14 free fermions in a polyomino of 13 squares

A B · · ·
C D E F G
H I J · ·
K L M · ·

A to M are unit squares. Spinless fermions fill the lowest 14 levels λₙ of the continuum −∇² in their union, which has hard walls. Bound each level and the total energy. Do these levels obey Pólya's conjecture?

Bounds are rounded outwards (lower ones down, upper ones up), and the levels' ratios to Pólya's bound are rounded down. Gaps and percentages come from the printed bounds.

With area 13, the Li–Yau bound on the sum is 2π×14²/13 ≥ 94.73. Cutting the region into rectangles, and freeing each side that isn't entirely wall, lowers every level. A rectangle's levels are π² times the sum of (half-waves/length)² along x and y:

piece | size | hard on | levels/π²
ABCD | 2×2 | left, top | (1/4)² + (1/4)² = 1/8; (1/4)² + (3/4)² = 5/8; (3/4)² + (1/4)² = 5/8; (3/4)² + (3/4)² = 9/8; too high: (1/4)² + (5/4)² = 13/8
E | 1×1 | top | 0 + (1/2)² = 1/4; 1 + (1/2)² = 5/4; too high: 0 + (3/2)² = 9/4
FG | 2×1 | right, bottom, top | (1/4)² + 1 = 17/16; (3/4)² + 1 = 25/16; too high: (5/4)² + 1 = 41/16
HIJKLM | 3×2 | left, right, bottom | (1/3)² + (1/4)² = 25/144; (2/3)² + (1/4)² = 73/144; (1/3)² + (3/4)² = 97/144; (2/3)² + (3/4)² = 145/144; 1 + (1/4)² = 17/16; 1 + (3/4)² = 25/16; too high: (1/3)² + (5/4)² = 241/144

Hard partitions raise every level:

piece | size | levels/π²
AB, FG | 2×1 | (1/2)² + 1 = 5/4; 1 + 1 = 2; too high: (3/2)² + 1 = 13/4
CDEHIJKLM | 3×3 | (1/3)² + (1/3)² = 2/9; (1/3)² + (2/3)² = 5/9; (2/3)² + (1/3)² = 5/9; (2/3)² + (2/3)² = 8/9; (1/3)² + 1 = 10/9; 1 + (1/3)² = 10/9; (2/3)² + 1 = 13/9; 1 + (2/3)² = 13/9; (1/3)² + (4/3)² = 17/9; (4/3)² + (1/3)² = 17/9; 1 + 1 = 2; too high: (2/3)² + (4/3)² = 20/9

Crouzeix–Raviart levels μₙ on triangles of diameter at most h give 1/λₙ ≤ 1/μₙ + (0.1893h)² (Liu). This proves λ₁₈ ≥ 23.7, which lets the Lehmann–Goerisch method turn 17 piecewise polynomial Ritz functions into lower bounds. Level by level, there are four lower bounds and two upper ones:

n | ≥ cut | ≥ enclosing 5×4 box | ≥ Liu | ≥ Lehmann | ≤ Ritz | ≤ partitioned
1 | 1.23 | 1.01 | 1.91 | 1.92772 | 1.92773 | 2.20
2 | 1.71 | 2.19 | 4.07 | 4.09529 | 4.09530 | 5.49
3 | 2.46 | 2.86 | 5.20 | 5.24461 | 5.24463 | 5.49
4 | 5.00 | 4.04 | 6.74 | 6.78584 | 6.78585 | 8.78
5 | 6.16 | 4.16 | 8.38 | 8.47758 | 8.47760 | 10.97
6 | 6.16 | 5.94 | 9.82 | 9.93386 | 9.93391 | 10.97
7 | 6.64 | 6.02 | 10.81 | 10.91789 | 10.91793 | 12.34
8 | 9.93 | 6.93 | 11.47 | 11.58285 | 11.58291 | 12.34
9 | 10.48 | 7.13 | 12.29 | 12.43914 | 12.43920 | 14.26
10 | 10.48 | 8.78 | 13.27 | 13.45573 | 13.45580 | 14.26
11 | 11.10 | 9.10 | 15.08 | 15.30508 | 15.30521 | 18.65
12 | 12.33 | 10.26 | 15.95 | 16.21211 | 16.21229 | 18.65
13 | 15.42 | 10.48 | 17.02 | 17.27503 | 17.27563 | 19.74
14 | 15.42 | 11.44 | 18.39 | 18.66608 | 18.66712 | 19.74

Below, bracketing sums the cut and partitioned columns, and the finer Liu row and the last row sum theirs. The other rows are separate runs. Rows with a polynomial degree use Lehmann–Goerisch and Ritz, on meshes that are plain or graded towards the re-entrant corners. Liu's totals are compared with the last upper bound.

method | size | total ≥ | total ≤ | gap/upper | time
bracketing | 4 and 3 pieces | 114 | 174 | 34% | –
Liu, h = 0.50 | 294 edges | 127.8 | – | 16% | 50 ms
Liu, h = 0.13 | 4920 edges | 150.4 | – | 1.3% | 0.8 s
degree 2 | 87 functions | no bound, as Ritz value 17 is 24.32 | 160.5 | – | 9 ms
degree 3 | 208 functions | 150.7 | 153.1 | 1.6% | 30 ms
degree 3, graded | 412 functions | 151.3 | 152.8 | 0.98% | 60 ms
degree 5, graded | 1766 functions | 152.3188 | 152.3212 | 0.0016% | 0.2 s

Pólya's λₙ ≥ 4πn/13 holds for all 14: in order, the levels are at least 1.99, 2.11, 1.80, 1.75, 1.75, 1.71, 1.61, 1.49, 1.42, 1.39, 1.43, 1.39, 1.37, 1.37 times as high. Summed, it would give 101.4, or 67% of the last upper bound.